A donor in a parabolic well

The confinement has ω_z = 0.25. In effective atomic units and without spin, H = ½p² + 0.03125z² − 1/r. Enclose E, the second level with L_z = m = 0 and odd parity under z → −z, in the 3D continuum.

Bounds, including intermediate ones, are rounded outwards (lower ones down, upper ones up). Gaps and percentages come from the printed numbers.

Expanded, H = H₀ − 1/r with H₀ = ½p² + 0.03125z². Its spectrum in the sector starts at E₀ = 1.5·0.25 = 0.375.

Dropping the harmonic terms leaves the Coulomb level n = 3, so E ≥ −1/18. Giving 0.23p² to the attraction puts its level n = 3 at −(1/18)/0.46. Then H₀ − 0.23p² starts at 0.375·√0.54 ≥ 0.27556. Together, E ≥ 0.15478.

To prove E ≥ ε, show that H − ε has at most one negative eigenvalue. For a share t of the kinetic energy, write H − ε = [t(p² + λ²)/2 − 1/r] + W. The bracket is diagonal in the Sturmians, which are Coulomb functions with the common exponent λ and ⟨1/r⟩ = 1. Its entries are tλn − 1, with n = radial nodes + ℓ + 1, so only the first few are negative. If W ≥ 0, then W ≥ WP(PWP)⁻¹PW for any projector P (Aronszajn), and with P on a few Sturmians that leaves a finite matrix. For one function φ, with w = ⟨s, Wφ⟩ on each Sturmian s, the determinant changes sign, so that one negative eigenvalue is lifted, if ⟨φ, Wφ⟩ + Σw²/(tλn − 1) < 0. Sturmians left out of a table have w = 0.

Take t = 0.28, λ = 1 and ε = 0.178. Then H₀ − 0.14p² starts at 0.375·√0.72 ≥ 0.31819. That is at least ε + tλ²/2 = 0.318, so W ≥ 0. For the single Sturmian φ with nℓ = 3p,
  Wφ = [2.16/r − 0.678 + 0.03125z²]φ.
The table has each operator's element between s and φ at λ = 1. By scaling, w is their sum with the weights −0.678 and 0.03125, plus 2.16 for s = φ.
s (nℓ) | overlap | z² | w | tλn − 1 | w²/(tλn − 1)
2p | −1 | −27/2 | 0.2561 | −0.44 | −0.1491
3p | 3 | 36 | 1.251 | −0.16 | −9.781
4p | −√10/2 | −27√10/2 | −0.2621 | 0.12 | 0.5725
4f | 0 | −6√10 | −0.5929 | 0.12 | 2.929
5p | 0 | 54√5/5 | 0.7547 | 0.4 | 1.424
5f | 0 | 42√5/5 | 0.5870 | 0.4 | 0.8614
6p | 0 | −9√35/10 | −0.1664 | 0.68 | 0.04072
6f | 0 | −9√10/5 | −0.1779 | 0.68 | 0.04654
The last column and ⟨φ, Wφ⟩ = 1.251 add up to −2.8 < 0. That lifts one of the two negative eigenvalues, so E ≥ 0.178.

Now P takes all Sturmians with n ≤ N. The upper bound is Rayleigh–Ritz's in the same shells, with its own λ, and both are checked in interval arithmetic.
N | functions | λ | t | lower | upper | gap/binding | seconds, given λ
3 | 2 | 0.85 | 0.3 | 0.205 | 0.66 | 4.7 | 0.008
4 | 4 | 0.7 | 0.33 | 0.226 | 0.44 | 2.2 | 0.009
6 | 9 | 1.2 | 0.135 | 0.251 | 0.329 | 0.80 | 0.01
8 | 16 | 1 | 0.157 | 0.265 | 0.298 | 0.34 | 0.01
11 | 30 | 1 | 0.148 | 0.2713 | 0.2860 | 0.15 | 0.01
15 | 56 | 1.2 | 0.109 | 0.2754 | 0.2793 | 0.040 | 0.02
21 | 110 | 1.2 | 0.107 | 0.27721 | 0.27770 | 0.0050 | 0.04
29 | 210 | 1.5 | 0.074 | 0.277542 | 0.2775643 | 2.3e-4 | 0.06
41 | 420 | 1.5 | 0.074 | 0.27755983 | 0.277560093 | 2.7e-6 | 0.2
52 | 676 | 2 | 0.044 | 0.2775600630 | 0.2775600665 | 3.6e-8 | 0.7
The binding energy obeys 0.0974399335 ≤ E₀ − E ≤ 0.0974399370, and relative gaps use its lower end. The earlier lower bounds fall short of the best upper one by 342% (free atom), 126% (shared kinetic energy) and 102% (one-function projection). For a host like GaN (mass 0.22, permittivity 9.5) the energy unit is 66.3 meV, so this level lies about 6.46 meV below E₀.

Keeping only the lowest angular momenta, at N = 29 and the same λ, with t searched afresh:
max ℓ | its weight in ψ at N = 52 (uncertified) | lower | upper
1 | 0.2307 | 0.16 | 0.56
3 | 0.3830 | 0.236 | 0.39
5 | 0.2312 | 0.260 | 0.321
7 | 0.0978 | 0.265 | 0.296
9 | 0.0368 | 0.2696 | 0.2858

The best Ritz function's moments (uncertified) are ⟨1/r⟩ ≈ 0.163, ⟨x² + y²⟩ ≈ 64.7 and ⟨z²⟩ ≈ 5.74.

Other levels, bounded the same way:
sector | level | lower | upper | level − E ≥ | ≤
m = 0, even in z | 1 | −0.472891 | −0.472885 | −0.750452 | −0.750445
m = 1, even in z | 1 | −0.046036 | −0.046034 | −0.323597 | −0.323594
m = 1, odd in z | 1 | 0.242134 | 0.242135 | −0.035427 | −0.035425
m = 0, odd in z | 1 | 0.090345 | 0.090362 | −0.187216 | −0.187198

Varying a factor on the confining frequencies:
factor | E₀ | binding at least | at most
0.3 | 0.1125 | 0.080402 | 0.080403
0.7 | 0.2625 | 0.091842 | 0.091843
1 | 0.375 | 0.097439 | 0.097440
1.4 | 0.525 | 0.102970 | 0.102974